Certified correlations of the spin-(½, 1, ½) Heisenberg period-three chain

Each cell n ∈ ℤ has spins aₙ, bₙ and cₙ of lengths ½, 1 and ½ (ħ = 1), and

H = Σₙ [aₙ·bₙ + 1.5 bₙ·cₙ + 0.5 cₙ·aₙ₊₁].

Bound the mean of O = aₙ·cₙ, averaged over n, in every ground state, and then other correlations.

Bounds are rounded outwards (lower ones down, upper ones up). Widths come from the printed bounds.

The spectrum of O runs from −0.75 to 0.25. A matrix-product state of bond dimension χ = 32 has energy at most U = −2.516241 per cell. A ground state of H is a trial state for H + tΣₙO, so if that operator's energy is at least L(t), then t⟨O⟩ ≥ L(t) − U.

For t = 1, that operator is the sum of the translates of

K = a₂·b₂ + 1.5 b₂·c₂ + 0.18 c₁·a₂ + 0.32 c₂·a₃ + a₂·c₂.

The sectors of K begin at −2.261 for total spin 0, −2.273 for 1, −1.242 for 2 and 1.625 for 3. So ⟨O⟩ ≥ (−2.273 + 2.516241)/1 ≥ 0.243.

Averaged over translations, any state's density matrix on the consecutive sites b₁, c₁, a₂, b₂, c₂, a₃, b₃, c₃, a₄ (written b₁…a₄) has equal marginals on its first and last six spins. Minimizing the energy over all such matrices, at round values of t picked with hindsight from the optimization below, gives:

t | L(t) | ⟨O⟩
−1 | −2.7647 | ≤ 0.2485
−0.5 | −2.6404 | ≤ 0.2484
−0.2 | −2.56592 | ≤ 0.2484
0.1 | −2.49157 | ≥ 0.2467
0.2 | −2.46681 | ≥ 0.2471
0.5 | −2.3927 | ≥ 0.2470

With t optimized for each side (in places only coarsely), and shown rounded, the interval closes as follows. Each row rests on separate certificates, which are not printed. At infinite t, H drops out, which leaves a bound on O alone, such as an end of its spectrum. Widths are fractions of the operator's spectral range.

best cluster tried of each length, by L(0) | L(0) | best t found (lower, upper) | ⟨O⟩ | width | time
a₁…a₂ | −2.531 | 1.5, −∞ | 0.236 to 0.25 (valid, but perhaps not optimal) | 1.4% | 0.3 s
c₁…a₃ | −2.5206 | 1.38, −∞ | 0.2442 to 0.25 | 0.58% | 0.06 s
a₁…c₂ | −2.5206 | 1.38, −∞ | 0.2442 to 0.25 | 0.58% | 0.1 s
a₁…a₃ | −2.51682 | 0.71, −1.3 | 0.2465 to 0.2491 | 0.26% | 0.1 s
b₁…c₃ | −2.51648 | 0.50, −0.73 | 0.2470 to 0.2486 | 0.16% | 0.3 s
b₁…a₄ | −2.516334 | 0.25, −0.42 | 0.2472 to 0.2483 | 0.11% | 4 s

Without any U, b₁…a₄ allows −0.75 to 0.25; with U = −1.37499 (χ = 1), −0.244 to 0.25; with U = −2.504 (χ = 2), 0.238 to 0.25; with U = −2.51563 (χ = 4), 0.2462 to 0.2490.

The same method bounds other means. The last two columns, from the density matrix that gives L(0) and from the trial state, are uncertified.

operator | spectral range | proved on b₁…a₄ | width | at L(0) | trial state
aₙ·bₙ | 1.5 | −0.9935 to −0.9908 | 0.18% | −0.9922 | −0.9923
bₙ·cₙ | 1.5 | −0.9945 to −0.9923 | 0.15% | −0.9934 | −0.9935
cₙ·aₙ₊₁ | 1 | −0.074 to −0.062 | 1.2% | −0.068 | −0.067
aₙ·cₙ | 1 | 0.2472 to 0.2483 | 0.11% | 0.2478 | 0.2478
bₙ·aₙ₊₁ | 1.5 | 0.089 to 0.107 | 1.2% | 0.098 | 0.097
cₙ·bₙ₊₁ | 1.5 | 0.083 to 0.099 | 1.1% | 0.091 | 0.089
aₙ·aₙ₊₁ | 1 | −0.042 to −0.030 | 1.2% | −0.036 | −0.035
bₙ·bₙ₊₁ | 3 | −0.169 to −0.138 | 1.0% | −0.153 | −0.149
cₙ·cₙ₊₁ | 1 | −0.0332 to −0.0239 | 0.93% | −0.0285 | −0.0276

These averages over n have consequences. The spins aₙ and bₙ are entangled for at least some n, as −0.9908 < −0.5, the limit for separable states. The spins bₙ and cₙ are entangled for at least some n, as −0.9923 < −0.5.